Extinction rate of a population with infection, death by isolation and triplet annihilation

Each site of an infinite chain is empty (0) or holds a particle (1). Strings of adjacent sites change as follows:
1 → 0 at rate 1
10 → 11 and 01 → 11 at rate 0.5 each
010 → 000 at rate 0.25
111 → 000 at rate 0.75
Bound the gap α above the empty state: the supremum of the rates at which the mean particle number decays exponentially from every finite start.

Bounds are rounded outwards (lower ones down, upper ones up). Percentages come from the printed bounds.

Let [w] count the occurrences of a pattern w, with * for any site, and let a prime denote the expected rate of change. Empty sites can be eliminated, as in [10] = [1] − [11]. Then
[1]′ = −0.25[1] − 0.5[11] − 2.5[111]
[11]′ = [1] − 3[11] + [1*1] − 2.5[111] − 1.5[1111]
[1*1]′ = [11] − 2.5[1*1] − 1.25[111] + [1**1] − 0.25[1*11] − 0.25[11*1] − 2[1111] − 0.75[1*111] − 0.75[111*1]
[111]′ = [11] + [1*1] − 5.75[111] + 0.5[1*11] + 0.5[11*1] − 2.5[1111] − 1.5[11111]

Lower bounds. These equations need not close. It is enough to find a combination F, at least a multiple of the particle number, with F′ ≤ −γF in every finite configuration; then α ≥ γ.
- F = [1] has F′ = −0.25[1] − 0.5[11] − 2.5[111]. On the configurations 1, 11, 101, 111, 1001, 1011, 1101, 1111, −F′/F is 0.25, 0.50, 0.25, 1.42, 0.25, 0.42, 0.42, 1.88. In general −F′ − 0.25F = 0.5[11] + 2.5[111] ≥ 0, so α ≥ 0.25.
- F = 5[1] − [11] = 4[1] + [01] has F′ = −2.25[1] + 0.5[11] − [1*1] − 10[111] + 1.5[1111]. On the configurations 1, 11, 101, 111, 1001, 1011, 1101, 1111, −F′/F is 0.45, 0.44, 0.55, 1.29, 0.45, 0.52, 0.52, 1.65. In general −F′ − 0.44F = 0.02[1] + 0.03[010] + [101] + 9.47[111] + 1.5[0111] ≥ 0, so α ≥ 0.44.
- F = 50[1] − 15[11] − 9[1*1] − 3[111] = 23[1] + 18[01] + 9[001] + 12[011] has F′ = −27.5[1] + 8[11] + 4.5[1*1] − 59[111] − 9[1**1] + 0.75[1*11] + 0.75[11*1] + 48[1111] + 6.75[1*111] + 6.75[111*1] + 4.5[11111]. On the configurations 1, 11, 101, 111, 1001, 1011, 1101, 1111, −F′/F is 0.55, 0.55, 0.55, 1.12, 0.64, 0.62, 0.62, 1.18. In general −F′ − 0.55F = 0.25[11] + 0.45[101] + 2.6[111] + 51.75[0111] + 9[1001] + 8.25[1011] + 1.5[1101] + 6.75[00111] + 6.75[01101] + 18[01111] ≥ 0, so α ≥ 0.55.

Upper bounds. Ending the process once its particles span more than 3 sites only speeds the decay. The shapes 1, 11, 101, 111 then have the generator G = [[−2.25,1,0,0], [2,−3,0,1], [2.5,0,−4.5,1], [0,2,1,−4.75]]. The vector f = (16, 22, 15, 15) has −Gf = (14, 19, 12.5, 12.25) ≤ 0.875f, so α ≤ 0.875. Widths 2, 4, 6, 9, 12 with f optimized give 1.17, 0.750, 0.688, 0.6747, 0.67350 (the last in 4 s).

An F with F′ ≥ −γF likewise gives α ≤ γ. Linear programs over the patterns up to each length, verified in integers, give:
length | α ≥ | α ≤ | seconds
1 | 0.250 | 3.25 | 0.2
2 | 0.445 | 1.31 | 0.2
3 | 0.555 | 0.985 | 0.2
4 | 0.661 | 0.767 | 0.2
5 | 0.6709 | 0.709 | 0.4
6 | 0.67296 | 0.688 | 0.8
8 | 0.67337 | 0.6759 | 15

So 0.67337 ≤ α ≤ 0.67350, a width of 0.019% of the upper bound. Counts of single sites reach 37% of the upper bound.